A one-dimensional cluster A₂B₂ with contact forces

The real line holds two bosons A of mass 3 and two bosons B of mass 2. H = Σpᵢ²/2mᵢ + Σgᵢⱼδ(xᵢ − xⱼ) over six pairs (ħ = 1), where g(AA) = −1, g(AB) = −1 and g(BB) = −2. Is A₂B₂ stable, and where is the bottom E of its spectrum?

Decimal bounds, including those on the margin of stability, are rounded outwards (lower ones down, upper ones up). Percentages come from the printed bounds.

A pair of reduced mass μ has the cusp exp(−κ|x|), with κ = −μg: κ(AA) = 1 × 3/2 = 3/2, κ(AB) = 1 × 6/5 = 6/5 and κ(BB) = 2 × 1 = 2. So A₂ is bound at −½ × 3/2 × 1 = −3/4, AB is bound at −½ × 6/5 × 1 = −3/5 and B₂ is bound at −½ × 2 × 2 = −2.

Hall–Post: the internal kinetic energy is the sum of the pairs' relative ones with weights (mᵢ + mⱼ)/10, and each weight divides that pair's energy. That gives E ≥ −(3/4)/(3/5) − 4 × (3/5)/(1/2) − 2/(2/5) = −221/20 = −11.0500.

Barta: E is at least the least Hψ/ψ of any positive ψ. The product ψ of the six cusps cancels every δ, and decays in each gap at the rate a = Σκ of the pairs spanning it. With vᵢ = −∂ᵢ ln ψ/mᵢ, the four orderings up to reflection have
ordering | a | v | Hψ/ψ = −Σ½mv² | probability
AABB | 39/10, 24/5, 22/5 | −13/10, −3/10, 1/5, 11/5 | −507/200 − 27/200 − 1/25 − 121/25 = −151/20 | 0.3798
ABAB | 39/10, 59/10, 22/5 | −13/10, −1, 1/2, 11/5 | −507/200 − 1 − 3/8 − 121/25 = −35/4 | 0.3090
ABBA | 39/10, 59/10, 39/10 | −13/10, −1, 1, 13/10 | −507/200 − 1 − 1 − 507/200 = −707/100 | 0.1743
BAAB | 22/5, 59/10, 22/5 | −11/5, −1/2, 1/2, 11/5 | −121/25 − 3/8 − 3/8 − 121/25 = −1043/100 | 0.1369
The least value, in BAAB, proves E ≥ −1043/100 = −10.4300. The probabilities go as 1/Πa, halved for ABBA and BAAB with no separate mirror image, and averaging with their unrounded values gives E ≤ −8.2314.

The v need not be a gradient. Squaring ∂ᵢ + mᵢvᵢ proves E ≥ −max Σ½mv² whenever the separation speeds of two neighbours, before and after their exchange, add up to at least −2g: 2 for AA, 2 for AB and 4 for BB. The optimum rounds to this, with v reversed and negated in mirror images.
ordering | v | Σ½mv²
AABB | −1.36, −0.36, 0.29, 2.29 | 8.297
ABAB | −1.38, −0.82, 0.53, 2.08 | 8.27675
ABBA | −1.45, −1, 1, 1.45 | 8.3075
BAAB | −1.94, −0.5, 0.5, 1.94 | 8.2772
In AABB, for instance, AA has 2 × 1 = 2, AB has 0.65 + 1.35 = 2 with ABAB and BB has 2 × 2 = 4. Hence E ≥ −8.3075.

For an upper bound, let the rate in a gap depend freely on the two groups that it separates: a = 4.1 for A–AB₂, 4.3 for B–A₂B, 5 for A₂–B₂ and 5.9 for AB–AB.
ordering | probability | v | Σ½mv² | contacts Σga
AABB | 0.3709 | −41/30, −0.3, 0.35, 2.15 | 7.682 | −4.1 − 5 − 8.6 = −17.7
ABAB | 0.3144 | −41/30, −0.9, 8/15, 2.15 | 8.661 | −4.1 − 5.9 − 4.3 = −14.3
ABBA | 0.1648 | −41/30, −0.9, 0.9, 41/30 | 7.223 | −4.1 − 11.8 − 4.1 = −20
BAAB | 0.1499 | −2.15, −8/15, 8/15, 2.15 | 10.10 | −4.3 − 5.9 − 4.3 = −14.5
The unrounded entries give E ≤ −8.2546, and sums of 3, 8 and 24 such functions, with identical particles told apart and then symmetrized, give −8.2623, −8.2678 and −8.2694 (1.0 s).

Against E ≤ −8.2694, relative gaps are 34% for Hall–Post, 26% for Barta and 0.23% for the unrounded v, whose bound is −8.2888 (10 ms). Uncertified, the optimum's multipliers (and the trial state) give probability 0.357 (0.363) to AABB, 0.319 (0.316) to ABAB and 0.153 (0.162) to ABBA, the trial state's three likeliest orderings, while ⟨δ⟩ is 2.37 (2.39) for AA, 2.25 (2.24) for AB and 2.61 (2.59) for BB.

The same bound on the fragments gives thresholds of at least −4.1055 for A + AB₂, −11/4 for A₂ + B₂, at least −2.5975 for B + A₂B and −6/5 for AB + AB. So A₂B₂ is stable, by at least 4.1639, or about 50% of |E|.